Building Bazley's bound for ¹A′, ³A′ and ³A″ in LiHeH⁴⁺ (triangle with sides R and 3R/2 at 60°, R = 1.25 bohr)

Two electrons move in the continuum around fixed nuclei: He is a distance R from Li and H is 3R/2 from it, at an angle of 60°, where R = 1.25. In atomic units Ĥ = h₁ + h₂ + 1/r₁₂, with h = −∇²/2 − 2/r_He − 3/r_Li − 1/r_H. Energies omit the nuclear repulsion, 6/1.25 + 2/1.654 + 3/1.875 ≈ 7.609. The point group is Cs, with He at (0.73, 0, 0), Li at (−0.43, −0.46, 0) and H at (−0.16, 1.39, 0). In each of the sectors ¹A′ (totally symmetric), ³A′ and ³A″ (transforming like z), the levels are E₀ ≤ E₁ ≤ …, with each multiplet counted once. Which configurations carry the lower bound on E₀?

Bounds are rounded outwards (lower ones down, upper ones up). Gaps and percentages come from the printed numbers.

The states of h below −1.44 are counted by the eigenvalues above 1 of its Birman–Schwinger kernel. Expanding that in 1518 Sturmians, with a bound on the rest, shows that eigenvalue number 14 is at most 0.956, so there are only 13: 9×a′ + 4×a″. Gaussian orbitals |i⟩ approximate those, and 6×a′ + 2×a″ more, marked °, allow for correlation. Bounds on their residuals prove h ≥ Σ eᵢ|i⟩⟨i| − 1.44(1 − P), where P projects on all 21. These are the main ones used below, with their radius about the centre of charge, their mean inverse distance from each kind of centre (which shows where they sit) and their e:

orbital | √⟨r²⟩ | ⟨1/r_He⟩ | ⟨1/r_Li⟩ | ⟨1/r_H⟩ | e
1a′ | 0.801 | 0.93 | 2.85 | 0.55 | −6.729
2a′ | 1.01 | 2.06 | 1.11 | 0.63 | −4.637
3a′ | 1.39 | 0.79 | 0.78 | 1.08 | −3.254
1a″ | 1.40 | 0.77 | 0.88 | 0.54 | −2.939
4a′ | 1.9 | 0.61 | 0.82 | 0.49 | −2.509
6a′ | 1.9 | 0.74 | 0.73 | 0.60 | −2.125
2a″ | 2.0 | 0.61 | 0.62 | 0.49 | −1.884
7a′ | 2.3 | 0.65 | 0.57 | 0.40 | −1.866
4a″ | 3.0 | 0.43 | 0.47 | 0.35 | −1.508
10a′° | 1.8 | 0.85 | 1.21 | 0.57 | −1.183
11a′° | 1.8 | 1.20 | 1.09 | 0.77 | −0.916
12a′° | 1.7 | 0.80 | 1.54 | 0.87 | −0.892
14a′° | 1.9 | 1.13 | 1.57 | 0.51 | −0.556
6a″° | 2.1 | 0.79 | 1.09 | 0.48 | −0.412

Without repulsion a configuration has its bare energy, the sum of its e. A state with an electron outside P is only known to lie above −6.729 − 1.44 = −8.169, a ceiling on every bound from these orbitals. Bazley's projection restores part of the repulsion: by Cauchy–Schwarz, 1/r₁₂ is at least the operator that is (Q r₁₂ Q)⁻¹ on a set Q of configurations and 0 elsewhere, so that replacement lowers every level. A bound is set either by an eigenvalue of the matrix inside Q or by something left outside. Q starts from the lowest configuration. Each later step adds the lowest one outside if that holds the bound down, and otherwise the one that gains most at that step. The first few give a certificate: with their bare energies D on a diagonal and a rounded matrix M ≥ Q r₁₂ Q, completing squares in D + M⁻¹ − x leaves as many negative ones as there are eigenvalues below x. That is done with the exact M⁻¹ and shown rounded, without terms under 0.0005, and rounding M and x can leave it a little below the table's row for the same configurations. The conclusions use each table's last row, and not these short certificates.

¹A′ has 15·16/2 (a′⊗a′) + 6·7/2 (a″⊗a″) = 141 configurations. From above, 256 correlated Gaussians give −11.8685, which leaves 1.5895 to recover from bare (1a′)².

added to Q | its bare energy | bound set by | E₀ ≥ | recovered
(1a′)² | −6.729 − 6.729 = −13.458 | Q's matrix | −12.172 | 80.9%
1a′ 2a′ | −6.729 − 4.637 = −11.366 | Q's matrix | −12.145 | 82.6%
1a′ 4a′ | −6.729 − 2.509 = −9.238 | Q's matrix | −12.123 | 84.0%
1a′ 10a′° | −6.729 − 1.183 = −7.912 | Q's matrix | −12.105 | 85.1%
1a′ 14a′° | −6.729 − 0.556 = −7.285 | Q's matrix | −12.092 | 85.9%
(2a′)² | −4.637 − 4.637 = −9.274 | Q's matrix | −12.082 | 86.6%
1a′ 12a′° | −6.729 − 0.892 = −7.621 | Q's matrix | −12.073 | 87.1%
all 141 |  | Q's matrix | −11.982 | 92.9%

For the first three, with x = −12.126:

rows of M | rows of M⁻¹, to four decimals | diagonal of D + M⁻¹ − x
0.779  −0.202  −0.169 | 1.3670  0.2205  0.1203 | 0.0350
−0.202  1.191  0.112 | 0.2205  0.8804  −0.0358 | 1.6404
−0.169  0.112  1.715 | 0.1203  −0.0358  0.5973 | 3.4853

The quadratic form is about 3.485(v₃ + 0.035v₁ − 0.010v₂)² + 1.640(v₂ + 0.135v₁)² + 0.0008v₁². Outside Q nothing is below 1a′ 3a′ at −9.983, so E₀ ≥ −12.126, against the table's −12.123.

³A′ has 15·14/2 (a′⊗a′) + 6·5/2 (a″⊗a″) = 120 configurations. From above, 256 correlated Gaussians give −10.5830, which leaves 0.7830 to recover from bare 1a′ 2a′.

added to Q | its bare energy | bound set by | E₀ ≥ | recovered
1a′ 2a′ | −6.729 − 4.637 = −11.366 | Q's matrix | −10.659 | 90.3%
1a′ 6a′ | −6.729 − 2.125 = −8.854 | Q's matrix | −10.651 | 91.3%
2a′ 4a′ | −4.637 − 2.509 = −7.146 | Q's matrix | −10.646 | 92.0%
2a′ 10a′° | −4.637 − 1.183 = −5.820 | Q's matrix | −10.639 | 92.8%
1a′ 14a′° | −6.729 − 0.556 = −7.285 | Q's matrix | −10.634 | 93.5%
1a′ 7a′ | −6.729 − 1.866 = −8.595 | Q's matrix | −10.629 | 94.1%
2a′ 11a′° | −4.637 − 0.916 = −5.553 | Q's matrix | −10.626 | 94.5%
all 120 |  | Q's matrix | −10.598 | 98.1%

For the first three, with x = −10.647:

rows of M | rows of M⁻¹, to four decimals | diagonal of D + M⁻¹ − x
1.415  −0.203  −0.162 | 0.7232  0.0711  0.0552 | 0.0042
−0.203  2.033  0.040 | 0.0711  0.4991  −0.0041 | 2.2921
−0.162  0.040  2.071 | 0.0552  −0.0041  0.4873 | 3.9883

The quadratic form is about 3.988(v₃ + 0.014v₁ − 0.001v₂)² + 2.292(v₂ + 0.031v₁)² + 0.0013v₁². Outside Q nothing is below 1a′ 3a′ at −9.983, so E₀ ≥ −10.647, against the table's −10.646.

³A″ has 15·6 (a′⊗a″) = 90 configurations. From above, 256 correlated Gaussians give −8.9264, which leaves 0.7416 to recover from bare 1a′ 1a″.

added to Q | its bare energy | bound set by | E₀ ≥ | recovered
1a′ 1a″ | −6.729 − 2.939 = −9.668 | Q's matrix | −9.003 | 89.7%
1a′ 4a″ | −6.729 − 1.508 = −8.237 | Q's matrix | −8.991 | 91.3%
1a′ 6a″° | −6.729 − 0.412 = −7.141 | Q's matrix | −8.978 | 93.0%
1a″ 4a′ | −2.939 − 2.509 = −5.448 | Q's matrix | −8.973 | 93.7%
1a′ 2a″ | −6.729 − 1.884 = −8.613 | Q's matrix | −8.969 | 94.3%
1a″ 10a′° | −2.939 − 1.183 = −4.122 | Q's matrix | −8.966 | 94.7%
2a′ 2a″ | −4.637 − 1.884 = −6.521 | Q's matrix | −8.963 | 95.1%
all 90 |  | Q's matrix | −8.943 | 97.8%

For the first three, with x = −8.979:

rows of M | rows of M⁻¹, to four decimals | diagonal of D + M⁻¹ − x
1.505  −0.342  −0.185 | 0.7054  0.1162  0.1184 | 0.0164
−0.342  2.805  −0.716 | 0.1162  0.4158  0.1769 | 1.1578
−0.185  −0.716  1.805 | 0.1184  0.1769  0.6363 | 2.4743

The quadratic form is about 2.474(v₃ + 0.048v₁ + 0.071v₂)² + 1.145(v₂ + 0.094v₁)² + 0.0006v₁². Outside Q nothing is below 1a′ 2a″ at −8.613, so E₀ ≥ −8.979, against the table's −8.978.

Taking out of the full Q every configuration with an orbital of one symmetry lowers the bounds by:

orbitals | ¹A′ | ³A′ | ³A″
a′ | 1.476 (to bare (1a′)²) | 0.768 (to bare 1a′ 2a′) | 0.725 (to bare 1a′ 1a″)
a″ | 0.017 | 0.002 | 0.725 (to bare 1a′ 1a″)

The full bounds took 9.2 s. In the vector that attains each (uncertified), the slack comes from the projected repulsion and from replacing h by e. Those two parts reach from the unrounded bound up to that vector's own true energy, and so need not add up to the gap to the Gaussians' upper bound. That gap is also given relative to the ionization energy (the ion's ground energy, from a separate trial function, less this level's upper bound: −6.727 + 11.868 = 5.141 for ¹A′, −6.727 + 10.583 = 3.856 for ³A′, −6.727 + 8.926 = 2.199 for ³A″).

sector | leading weights | true − projected repulsion | ⟨h₁ + h₂⟩ − bare | gap
¹A′ | (1a′)² 0.961, 1a′ 2a′ 0.028, 1a′ 4a′ 0.0033 | 1.4882 − 1.3668 = 0.1214 | 0.0096 | 0.1135 (2.2%)
³A′ | 1a′ 2a′ 0.995, 1a′ 6a′ 0.0016, 1a′ 7a′ 0.00049 | 0.7629 − 0.7528 = 0.0101 | 0.0055 | 0.0150 (0.39%)
³A″ | 1a′ 1a″ 0.976, 1a′ 4a″ 0.010, 1a′ 2a″ 0.0086 | 0.7041 − 0.6895 = 0.0146 | 0.0055 | 0.0166 (0.75%)